Raising a lower bound with T1 and T2 operators, a few at a time: 6 electrons in 6 orbitals of triplet acrylic acid with its H6–C1–C2–C3 dihedral at 88°

Triplet acrylic acid (C₃H₄O₂, SMILES C=CC(=O)O, with its heavy atoms numbered from the left), turned about its C1–C2 bond so that the dihedral H6–C1–C2–C3 is 88° (from 83°). Bond lengths in Å: C1–C2 1.42; C2–H8 1.08. We keep 6 electrons in 6 atom-centred combinations of ROHF/6-31G* orbitals of the triplet, and freeze the other 32. They are 1 = sp(C1→C2), 2 = sp(C2→C1), 3 = sp(C2→H8), 4 = s(H8), 5 = p(C2), 6 = p(C1).

Let a_p and b_p remove an up and a down electron from orbital p, and E_pq = a_p†a_q + b_p†b_q. Then H = Σ h_pq E_pq + ½ Σ (pq|rs) (E_pq E_rs − δ_qr E_ps) is defined by these rounded integrals, with h_pq = h_qp and (pq|rs) = (qp|rs) = (rs|pq). Any others are set to zero. That can drop small repulsion integrals, apart from their mean field, which we add to h. With that and the rounding, this H is only a model of the active space. Energies are in millihartree.
h11 = −2545, h22 = −2906, h33 = −2837, h44 = −2070, h55 = −2418, h66 = −2138, h12 = −562, h13 = −23, h14 = −55, h15 = 1, h16 = 16, h23 = −117, h24 = −66, h25 = −1, h26 = 33, h34 = −402, h36 = 94, h45 = −2, h46 = −16, h56 = −21
(11|11) = 822, (11|22) = 537, (11|33) = 387, (11|44) = 258, (11|55) = 361, (11|66) = 583, (22|22) = 841, (22|33) = 652, (22|44) = 370, (22|55) = 540, (22|66) = 385, (33|33) = 826, (33|44) = 506, (33|55) = 540, (33|66) = 304, (44|44) = 814, (44|55) = 345, (44|66) = 223, (55|55) = 488, (55|66) = 293, (66|66) = 564
(12|12) = 16, (13|13) = 8, (15|15) = 3, (16|16) = 64, (23|23) = 60, (24|24) = 9, (25|25) = 54, (26|26) = 4, (34|34) = 15, (35|35) = 53, (36|36) = 3, (45|45) = 4
(11|12) = 23, (11|13) = −34, (11|14) = −7, (11|23) = 9, (11|24) = 20, (11|34) = −11, (11|36) = −9, (11|46) = −3, (11|56) = 4, (22|12) = 21, (22|13) = 2, (22|14) = −4, (22|23) = 10, (22|24) = 32, (22|26) = −8, (22|34) = −27, (22|36) = −3, (22|56) = 3, (33|12) = −10, (33|13) = 31, (33|14) = −3, (33|16) = −6, (33|23) = 19, (33|24) = 6, (33|26) = −12, (33|34) = 4, (33|36) = 18, (44|12) = −4, (44|13) = 19, (44|14) = −3, (44|16) = −10, (44|23) = 15, (44|24) = −30, (44|26) = −10, (44|34) = 24, (44|36) = 10, (44|46) = −5, (55|13) = 12, (55|14) = −2, (55|16) = 2, (55|24) = 13, (55|26) = −3, (55|34) = −9, (55|36) = 5, (66|12) = 2, (66|13) = −22, (66|14) = −4, (66|16) = 6, (66|23) = 7, (66|24) = 14, (66|26) = 2, (66|34) = −6, (66|36) = −3, (66|46) = −4, (66|56) = 2
(12|13) = −4, (12|23) = 4, (12|24) = 2, (12|36) = −5, (13|16) = −6, (13|23) = −4, (13|24) = −2, (13|26) = −2, (13|36) = 3, (15|25) = 4, (15|35) = 4, (16|23) = −16, (16|24) = 4, (16|25) = 2, (16|26) = 5, (16|34) = −3, (16|36) = −4, (23|24) = −9, (23|26) = −8, (23|34) = 6, (23|36) = −2, (23|46) = −2, (24|26) = 2, (24|34) = −4, (25|35) = 24, (25|45) = 3, (35|45) = 3

E₀ is the lowest energy of this finite-basis H for N↑ = 4 up and N↓ = 2 down electrons. Write u_p = a_p†a_p and d_p = b_p†b_p for the occupations. ⟨H⟩ is linear in the moments, the expectation values of normal-ordered products, which make up the reduced density matrices (RDMs). As H is real, we can take the state to be real, so that a product and its adjoint have the same moment. Minimizing ⟨H⟩ over all values of the moments that meet a chosen set of necessary conditions is a semidefinite program, and gives a lower bound (the variational 2-RDM method, or bootstrap).

The N-representability conditions that we impose are:
- Sum rules: ⟨(N↑ − 4)X⟩ = ⟨(N↓ − 2)X⟩ = 0, where X is 1, a_p†a_q or b_p†b_q.
- The square O†O has ⟨O†O⟩ ≥ 0 for every real combination O of the operators in a chosen basis, so that their moment matrix ⟨A†B⟩ is positive semidefinite. It has a block for each way of changing N↑ and N↓: a†a (with b†b and 1), a†b, b†a, aa, ba, bb, a†a†, a†b†, b†b†, a, b, a† and b†. Complete blocks give the P (pair), Q (hole pair) and G (particle–hole) conditions.

For a cubic operator O, the three-body terms cancel in the anticommutator {O†, O} = O†O + OO†, which we take as its square. So ⟨{O†, O}⟩ ≥ 0 is one more condition on the same moments (Erdahl). Cubic operators in the basis get blocks of their own, with entries ⟨{A†, B}⟩. The blocks are a†aa (with b†ba), b†bb (with a†ba), a†bb and b†aa, which if complete give the T2 condition, and aaa, baa, bba and bbb, which give T1.

This H is small enough to diagonalize, so we do that first. To make a trial state, we take the main kets of the exact lowest state, and optimize and round their amplitudes. This trial state, which we don't normalize, gives an upper bound. In its kets, pq creates the singlet pair a_p†b_q† + a_q†b_p†, pp creates a_p†b_p†, and a lone p creates a_p†.
ψ = 500|12 34 5 6⟩ + 481|12 33 5 6⟩ + 446|22 34 5 6⟩ + 432|11 33 5 6⟩ + 420|11 34 5 6⟩ + 409|22 33 5 6⟩ + 350|12 44 5 6⟩ + 335|22 44 5 6⟩ + 278|11 44 5 6⟩ − 99|11 33 4 5⟩ − 94|12 33 4 5⟩ − 75|22 66 4 5⟩ − 73|22 66 3 5⟩ + 71|12 44 3 5⟩ + 70|11 44 3 5⟩ − 69|22 33 4 5⟩ − 67|12 66 3 5⟩ − 64|12 66 4 5⟩ + 55|22 44 3 5⟩ − 46|11 66 3 5⟩ − 42|11 66 4 5⟩ + 31|24 56 1 3⟩ − 29|13 56 2 4⟩ − 28|33 56 1 2⟩ + 22|22 56 3 4⟩ − 22|23 44 5 6⟩ + 20|11 56 3 4⟩ − 20|44 56 1 2⟩ − 17|33 45 2 6⟩ + 16|11 34 2 5⟩ + 15|11 33 2 5⟩ − 15|15 22 3 6⟩ − 14|11 23 5 6⟩ − 14|13 44 5 6⟩ + 13|11 44 2 5⟩ + 13|14 23 5 6⟩ − 13|22 34 1 5⟩ − 13|22 44 1 5⟩ − 12|11 22 5 6⟩ − 11|22 33 1 5⟩ − 11|33 44 5 6⟩ − 11|33 45 1 6⟩ + 8|11 25 3 6⟩ − 7|11 24 5 6⟩ + 7|11 25 4 6⟩ − 7|25 33 4 6⟩ − 7|25 44 3 6⟩ + 6|11 35 4 6⟩ + 6|22 35 4 6⟩ + 6|22 45 1 6⟩ + 6|33 44 1 5⟩ + 6|35 44 1 6⟩ + 5|11 22 4 5⟩ − 5|12 36 4 5⟩ − 5|15 22 4 6⟩ + 5|33 44 2 5⟩ − 5|33 45 1 2⟩ + 4|11 66 2 5⟩ − 4|22 35 1 6⟩ + 4|44 66 2 5⟩ + 4|44 66 3 5⟩ + 3|25 46 1 3⟩ + 3|34 66 2 5⟩ − 3|45 66 1 2⟩
Its energy is U ≈ −10468.517, and its correlation energy, counted from the determinant of its most occupied natural orbitals, is 30. The orbitals hold 0.98, 1.02, 1.13, 0.88, 1.00 and 0.99 electrons. By the gap we mean U minus the lower bound, and by a gain or loss a rise or fall of the lower bound. We also use E₀ to judge our progress and decide when to stop.

We start with every linear and quadratic operator in the basis. The bound is then −10469.994.

At each step we look for single operators or small groups that would rule out the current minimizer, and shortlist them, mainly by cheap estimates that use ψ. We try each candidate by solving again, and keep the one that raises the bound most per operator. Those that we show or work through are picked afterwards: the winner, and a sample that favours large gains and violations. Choices are made before rounding, and ties or very near ties are broken arbitrarily. Gains, losses and computed bounds follow from the rounded gaps, so a very small gain or loss shows as zero. Moments, matrix entries, weights and other diagnostics are each rounded from unrounded values, so they can disagree in the last digits, or show as zero when small. Numbers are computed in floating point unless they are called proved. Proved bounds are rounded outwards, and the windows between them come from the printed numbers, as do percentages. By the minimizer we mean the optimal moments, taken near their analytic centre if they aren't unique.

The dual solution is a certificate: it writes ⟨H⟩ as the bound plus nonnegative terms, such as weighted squares. A term's slack is its value in ψ, so the slacks add up to the gap and show where the bound, or ψ, falls short. In a tight certificate, an operator's square can therefore have a large weight only if the operator nearly annihilates ψ. A certificate's split into squares isn't unique, so squares that we quote in different places can come from different splits.

Step 1. The gap is 1.477. We try 13 candidates, and show 4.
Slack in each block or other part of the certificate, leaving out any that rounds to zero: a†a 0.80, a†b 0.25, b†a 0.04, ba 0.10, bb 0.10, a†a† 0.07, a†b† 0.12.
Terms with most slack, taking at most one from each block: the square of u1 + 0.95 d1 + 0.82 u2 − 1.7 + … with weight 181 has 0.40; the square of a2†b2 + 0.93 a1†b1 − 0.67 a3†b3 − 0.33 a4†b4 + … with weight 189 has 0.12.
Gains from some candidates: b2†b5a5 → 0.000; b3a2a1, b2a3a1, b2a4a3, b3a4a3 and b3a6a3 → 0.007; b2a3a1, b2a4a3, b3a4a3 and b3a6a3 → 0.005; b1a3a2, b3a4a3 and b3a6a3 → 0.003.
A larger group can help where its members can't. So when progress is slow, we may also add many of a block's operators at once, and repeatedly drop those that the certificate needs least. Of the groups along the way that are small enough for one step (never over 14) and keep over 15% of the gain that the pruning starts with, we take the one that gains most per operator. Blocks that are hardly violated or lack fewer than four operators are left out. A dash means that the operators added gain too little to be worth pruning, or that pruning left no such group. In blocks a†aa, b†bb, a†bb, b†aa, baa and bba the pruning starts from only 64 of the missing operators.
block | lowest eigenvalue if complete | missing operators | gain from all | group left by pruning | its gain | per operator
a†aa | −0.0016 | 306 | 1.324 | – | – | –
b†bb | −0.0018 | 306 | 1.326 | – | – | –
a†bb | −0.00075 | 90 | 0.188 | – | – | –
b†aa | −0.00076 | 90 | 0.215 | – | – | –
baa | −0.0011 | 90 | 1.053 | b1a2a1, b2a2a1, b2a3a1, b3a3a1, b4a3a1, b1a4a1, b4a4a1, b1a3a2, b3a3a2, b4a4a2, b6a6a2, b2a4a3, b3a4a3, b4a4a3 | 0.126 | 0.0090
bba | −0.0011 | 90 | 1.063 | – | – | –
We keep b1a2a1, b2a2a1, b2a3a1, b3a3a1, b4a3a1, b1a4a1, b4a4a1, b1a3a2, b3a3a2, b4a4a2, b6a6a2, b2a4a3, b3a4a3 and b4a4a3.
Along the way we also measured b2b1a1, b3b1a1, b4b2a1, b6b2a1, b2b1a2, b4b2a3, b4b3a3, b2b1a4, b3b2a4, b4b3a4, b6b4a4, b2b1a6, b6b2a6 and b6b3a6 together, which would have gained 0.136. That is more per operator than our choice, but we passed them over for gaining too little in all.

Step 2. The gap is 1.351. We try 51 candidates, and show 5.
Gains from some candidates: b4a2a1 → 0.009; b3a4a1 and b6a3a2 → 0.038; b1a6a1, b1a4a3 and b2a6a4 → 0.091; b3a6a1 → 0.028; b3a6a3 → 0.025.
We again add many operators at once and prune them. In blocks a†aa, b†bb, a†bb, b†aa, baa and bba the pruning starts from only 64 of the missing operators.
block | lowest eigenvalue if complete | missing operators | gain from all | group left by pruning | its gain | per operator
a†aa | −0.0016 | 306 | 1.198 | – | – | –
b†bb | −0.0016 | 306 | 1.200 | – | – | –
a†bb | −0.00067 | 90 | 0.181 | – | – | –
b†aa | −0.00077 | 90 | 0.174 | b1†a2a1, b2†a2a1, b2†a3a2, b2†a4a2, b3†a3a1, b3†a4a1, b3†a6a1, b4†a3a1, b4†a4a1, b4†a3a2, b5†a5a2, b6†a3a1, b6†a6a2 | 0.018 | 0.0014
baa | −0.0011 | 76 | 0.927 | b3a2a1, b6a3a1, b4a3a2, b3a4a2, b6a4a2, b1a6a2, b1a4a3, b3a6a3, b2a6a4 | 0.286 | 0.032
bba | −0.0011 | 90 | 0.978 | b3b1a1, b2b1a2, b4b3a2, b6b3a2, b3b2a3, b4b2a3, b4b3a3, b3b1a4, b4b1a4, b3b2a4, b4b2a4, b4b3a4, b6b2a6, b6b4a6 | 0.125 | 0.0089
We keep b3a2a1, b6a3a1, b4a3a2, b3a4a2, b6a4a2, b1a6a2, b1a4a3, b3a6a3 and b2a6a4.

In tables, O combines the new operators, and perhaps some already in the basis, so that its square has a negative average at the minimizer.

Step 3. The gap is 1.065. We try 27 candidates, and show 4.
Terms with most slack: the square of d1 + 0.97 u1 + 0.68 d6 − 2.41 + … with weight 219 has 0.15; the square of b4b3 + 0.76 b2b1 − 0.13 b6b3 + 0.06 b3b2 + … with weight 325 has 0.11; the square of b1a2a1 + 0.63 b1a4a3 + 0.44 b6a6a2 − 0.31 b4a3a1 + … with weight 158 has 0.08.
The minimizer has ⟨d5⟩ = 0.00248 (0.00222 in ψ). For A = b5a5a1 and B = b2a2a1,
⟨{A†, A}⟩ = 1 − ⟨u1⟩ − ⟨u5⟩ − ⟨d5⟩ + ⟨u1u5⟩ + ⟨u1d5⟩ + ⟨u5d5⟩ = −0.000027
⟨{A†, B}⟩ = ⟨a2†b2†b5a5⟩ = −0.00008, ⟨{B†, B}⟩ = 1 − ⟨u1⟩ − ⟨u2⟩ − ⟨d2⟩ + ⟨u1u2⟩ + ⟨u1d2⟩ + ⟨u2d2⟩ = 0.0006
So O = A + 0.1B has ⟨{O†, O}⟩ = −0.000037, against 0.0000047 in ψ.
Adding b5a5a1 gains 0.006.
Other candidates:
add | O | ⟨{O†, O}⟩ | in ψ | gain
b3a6a1 | b6a6a2 + 0.2 b6a3a1 + 0.15 b3a6a1 + 0.02 b4a3a1 − 0.02 b2a6a4 − 0.009 b1a6a2 | −0.000030 | 0.000095 | 0.027
b6a3a2 | (no short one found with round coefficients and a sizeable violation) | – | – | 0.035
b6a6a4 | b3a4a3 − 0.8 b6a6a4 − 0.31 b3a6a3 + 0.1 b1a4a3 − 0.04 b6a3a1 + 0.02 b2a3a1 | −0.000062 | 0.00025 | 0.014
We keep b6a3a2, which takes three electrons from sp(C2→C1), sp(C2→H8) and p(C1). The new certificate has b6a3a2 in the square of b3a3a1 − 0.99 b1a2a1 − 0.71 b4a4a1 + 0.32 b6a3a2 + …, with weight 73.

Step 4. The gap is 1.030. We try 29 candidates, and show 3.
Slack by part: a†a 0.35, a†b 0.15, b†a 0.04, ba 0.06, bb 0.13, a†a† 0.02, a†b† 0.08, baa 0.20.
For A = a6†b5a5,
⟨{A†, A}⟩ = ⟨u6⟩ − ⟨u5u6⟩ + ⟨u5d5⟩ − ⟨u6d5⟩ = −0.00014
So O = A has ⟨{O†, O}⟩ = −0.00014, against 0 in ψ.
Adding a6†b5a5 gains 0.005.
Other candidates:
add | O | ⟨{O†, O}⟩ | in ψ | gain
b3a6a2 | (no short one found with round coefficients and a sizeable violation) | – | – | 0.028
b6a6a3 | b6a6a3 − 0.6 b4a4a3 − 0.4 b3a4a3 + 0.31 b3a6a3 − 0.03 b3a3a1 + 0.02 b6a3a2 | −0.00012 | 0.00022 | 0.017
We keep b3a6a2, which takes three electrons from sp(C2→C1), sp(C2→H8) and p(C1). The new certificate has b3a6a2 in the square of b4a4a2 − 0.59 b3a3a2 − 0.36 b6a6a2 − 0.22 b3a6a2 + …, with weight 105, and its cross terms with b3a6a2 supply 28 of the coefficient 36 of ⟨d3a3†a6⟩ in ⟨H⟩.

Step 5. The gap is 1.002. We try 33 candidates, and show 3.
add | O | ⟨{O†, O}⟩ | in ψ | gain
a6†b5a5 | a6†b5a5 | −0.00019 | 0 | 0.009
b3a4a1 | (no short one found with round coefficients and a sizeable violation) | – | – | 0.024
b3a6a1 | b6a6a2 + 0.2 b6a3a1 + 0.15 b3a6a1 + 0.02 b4a3a1 − 0.02 b2a6a4 | −0.000046 | 0.000086 | 0.023
We keep b3a4a1, which takes three electrons from sp(C1→C2), sp(C2→H8) and s(H8). To see why b4a4a2 and b3a4a1 go together, note that (b4a4a2)†|11 33 5 6⟩ = (b3a4a1)†|12 34 5 6⟩. These kets have amplitudes 432 and 500 in ψ, so they cancel in the adjoint of b4a4a2 − 0.86 b3a4a1. Its square averages to 0.012 in ψ, against 0.22 for b4a4a2 alone. The new certificate has b3a4a1 in the square of b4a4a2 − 0.76 b3a3a2 − 0.65 b6a6a2 − 0.45 b3a4a1 − 0.29 b4a4a1 + …, with weight 91, and its cross terms with b3a4a1 supply 24 of the coefficient 48 of ⟨u4b3†b4⟩ in ⟨H⟩.

Step 6. The gap is 0.978. We try 36 candidates, and show 8.
The minimizer has ⟨d6⟩ = 0.0132 (0.0121 in ψ) and ⟨d5⟩ = 0.0026 (0.0022 in ψ). For A = b6b5a5,
⟨{A†, A}⟩ = 1 − ⟨u5⟩ − ⟨d5⟩ − ⟨d6⟩ + ⟨u5d5⟩ + ⟨u5d6⟩ + ⟨d5d6⟩ = −0.00010
So O = A has ⟨{O†, O}⟩ = −0.00010, against 0 in ψ.
Adding b6b5a5 gains 0.002.
Other candidates:
add | O | ⟨{O†, O}⟩ | in ψ | gain
a6†b5a5 | a6†b5a5 | −0.00026 | 0 | 0.015
b4a2a1, b2a4a1, b1a4a2 | b2a3a1 − b1a3a2 + 0.94 b1a4a2 − 0.93 b2a4a1 − 0.2 b4a2a1 + 0.05 b4a3a1 | −0.00039 | 0.00047 | 0.041
b2a4a1, b1a4a2 | b2a4a1 − b1a4a2 − 0.93 b2a3a1 + 0.9 b1a3a2 − 0.13 b4a4a2 + 0.08 b3a3a2 | −0.00061 | 0.00035 | 0.031
b3a6a1 | b6a6a2 + 0.2 b6a3a1 + 0.15 b3a6a1 + 0.02 b4a3a1 − 0.02 b2a6a4 − 0.01 b1a6a2 | −0.000060 | 0.00010 | 0.018
b6a6a1 | b6a6a2 − 0.5 b6a6a1 + 0.3 b6a3a1 + 0.09 b3a6a2 + 0.03 b3a3a1 − 0.02 b2a6a4 | −0.000042 | 0.00010 | 0.017
b2a4a2 | (no short one found with round coefficients and a sizeable violation) | – | – | 0.021
b6b1a1, b6b3a6, b6b4a6 | b6b3a6 + 0.8 b6b4a6 − 0.01 b6b1a1 | −0.00032 | 0.000089 | 0.002
We keep b2a4a2, which takes three electrons from sp(C2→C1) and s(H8). Note that b2a4a2|22 34 5 6⟩ = b1a3a2|12 33 5 6⟩. These kets have amplitudes 446 and 481 in ψ, so they cancel in b2a4a2 − 0.93 b1a3a2. Its square averages to 0.016 in ψ, against 0.22 for b2a4a2 alone. The new certificate has b2a4a2 in the square of b2a2a1 + 0.98 b4a4a3 + 0.72 b3a4a2 − 0.49 b2a4a2 + …, with weight 58, and its cross terms with b2a4a2 supply −57 of the coefficient −110 of ⟨a1†a4⟩ in ⟨H⟩.

Step 7. The gap is 0.957. We try 39 candidates, and show 6.
The minimizer has ⟨d5⟩ = 0.0026 (0.0022 in ψ). For A = b5a5a2,
⟨{A†, A}⟩ = 1 − ⟨u2⟩ − ⟨u5⟩ − ⟨d5⟩ + ⟨u2u5⟩ + ⟨u2d5⟩ + ⟨u5d5⟩ = −0.000068
So O = A has ⟨{O†, O}⟩ = −0.000068, against 0 in ψ.
Adding b5a5a2 gains 0.007.
Other candidates:
add | O | ⟨{O†, O}⟩ | in ψ | gain
a6†b5a5 | a6†b5a5 | −0.00026 | 0 | 0.015
b6a2a1, b2a4a1, b1a4a2 | b2a3a1 − 0.98 b1a3a2 − 0.9 b2a4a1 + 0.9 b1a4a2 + 0.05 b4a3a1 + 0.02 b6a2a1 | −0.00021 | 0.00033 | 0.033
b3a6a1 | b6a6a2 + 0.2 b6a3a1 + 0.15 b3a6a1 − 0.04 b3a4a3 + 0.02 b4a3a1 − 0.02 b2a6a4 | −0.000057 | 0.000086 | 0.020
b6a6a1 | b6a6a2 − 0.5 b6a6a1 + 0.3 b6a3a1 + 0.09 b3a6a2 + 0.03 b3a3a1 − 0.02 b2a6a4 | −0.000044 | 0.00010 | 0.017
b6b5a5 | b6b5a5 | −0.00010 | 0 | 0.002
We keep b3a6a1, which takes three electrons from sp(C1→C2), sp(C2→H8) and p(C1). Note that b6a6a2|22 66 4 5⟩ = b3a6a1|12 34 5 6⟩. These kets have amplitudes −75 and 500 in ψ, so they cancel in b6a6a2 + 0.15 b3a6a1. Its square averages to 0.0090 in ψ, against 0.016 for b6a6a2 alone.

Step 8. The gap is 0.937. We try 36 candidates, and show 5.
Gains from some candidates: b6a2a1, b2a4a1 and b1a4a2 → 0.030; b2a3a2 → 0.009; b4a6a3 → 0.017; b4a6a4 → 0.016; b6b5a5 → 0.002.
We again add many operators at once and prune them. In blocks a†aa, b†bb, a†bb, b†aa and bba the pruning starts from only 64 of the missing operators.
block | lowest eigenvalue if complete | missing operators | gain from all | group left by pruning | its gain | per operator
a†aa | −0.0013 | 306 | 0.784 | – | – | –
b†bb | −0.0011 | 306 | 0.786 | – | – | –
a†bb | −0.00067 | 90 | 0.145 | – | – | –
b†aa | −0.00039 | 90 | 0.095 | – | – | –
baa | −0.00057 | 62 | 0.513 | b6a2a1, b2a4a1, b2a6a2, b6a6a3, b4a6a4 | 0.092 | 0.018
bba | −0.00074 | 90 | 0.621 | – | – | –
We keep b6a2a1, b2a4a1, b2a6a2, b6a6a3 and b4a6a4.

At step 3 we also tried adding many operators at once and pruning them, but got no better small group. With 33 operators added, the bound is −10469.362 and the gap is 0.845. We stop here to keep the program small.

Gains from completing one block: a†aa → 0.692; b†bb → 0.694; a†bb → 0.143; b†aa → 0.098; aaa → 0.000; baa → 0.421; bba → 0.551; bbb → 0.000.
Completing every cubic block would leave a gap of 0.142.

To see which of the first 7 choices still matter, we take each out of the final basis in turn:
operators | gain when added | loss if removed now
b1a2a1, b2a2a1, b2a3a1, b3a3a1, b4a3a1, b1a4a1, b4a4a1, b1a3a2, b3a3a2, b4a4a2, b6a6a2, b2a4a3, b3a4a3, b4a4a3 | 0.126 | 0.592
b3a2a1, b6a3a1, b4a3a2, b3a4a2, b6a4a2, b1a6a2, b1a4a3, b3a6a3, b2a6a4 | 0.286 | 0.329
b6a3a2 | 0.035 | 0.018
b3a6a2 | 0.028 | 0.024
b3a4a1 | 0.024 | 0.017
b2a4a2 | 0.021 | 0.030
b3a6a1 | 0.020 | 0.031

The sum-of-squares certificate for the conditions that we chose, rounded to rational numbers and verified in exact arithmetic, proves E₀ ≥ −10469.363. These are some of its main squares:
weight | operator | slack
522 | u1 + 0.95 d1 + 0.69 u6 − 2.5 + … | 0.08
185 | b1a2a1 + 0.6 b1a4a3 − 0.46 b4a3a1 − 0.24 b6a6a2 + … | 0.05
145 | b2a3a1 − 0.89 b1a3a2 − 0.63 b6a6a3 + 0.26 b3a4a2 + … | 0.02
118 | b2a2a1 + 0.54 b3a4a2 + 0.51 b2a4a3 + 0.41 b6a6a3 + … | 0.02
99 | b4a4a2 − 0.62 b3a3a2 + 0.29 b2a4a3 − 0.23 b4a3a1 + … | 0.01
92 | b3a3a1 + 0.83 b6a6a2 − 0.63 b4a4a1 − 0.33 b3a4a2 + … | 0.02
Note that b2a3a1|12 34 5 6⟩ = b1a3a2|12 34 5 6⟩ and b2a3a1|14 23 5 6⟩ = −b1a3a2|12 34 5 6⟩. In ψ, |12 34 5 6⟩ and |14 23 5 6⟩ have amplitudes 500 and 13, so they cancel in b2a3a1 − 0.97 b1a3a2. Its square averages to 0.0009 in ψ, against 0.28 for b2a3a1 alone.

With the trial state, we have proved −10469.363 ≤ E₀ ≤ −10468.517, a window of 0.846, or 2.8% of ψ's correlation energy. Our earlier diagonalization gave E₀ ≈ −10468.655, so the lower bound is off by 0.708 and the upper by 0.138.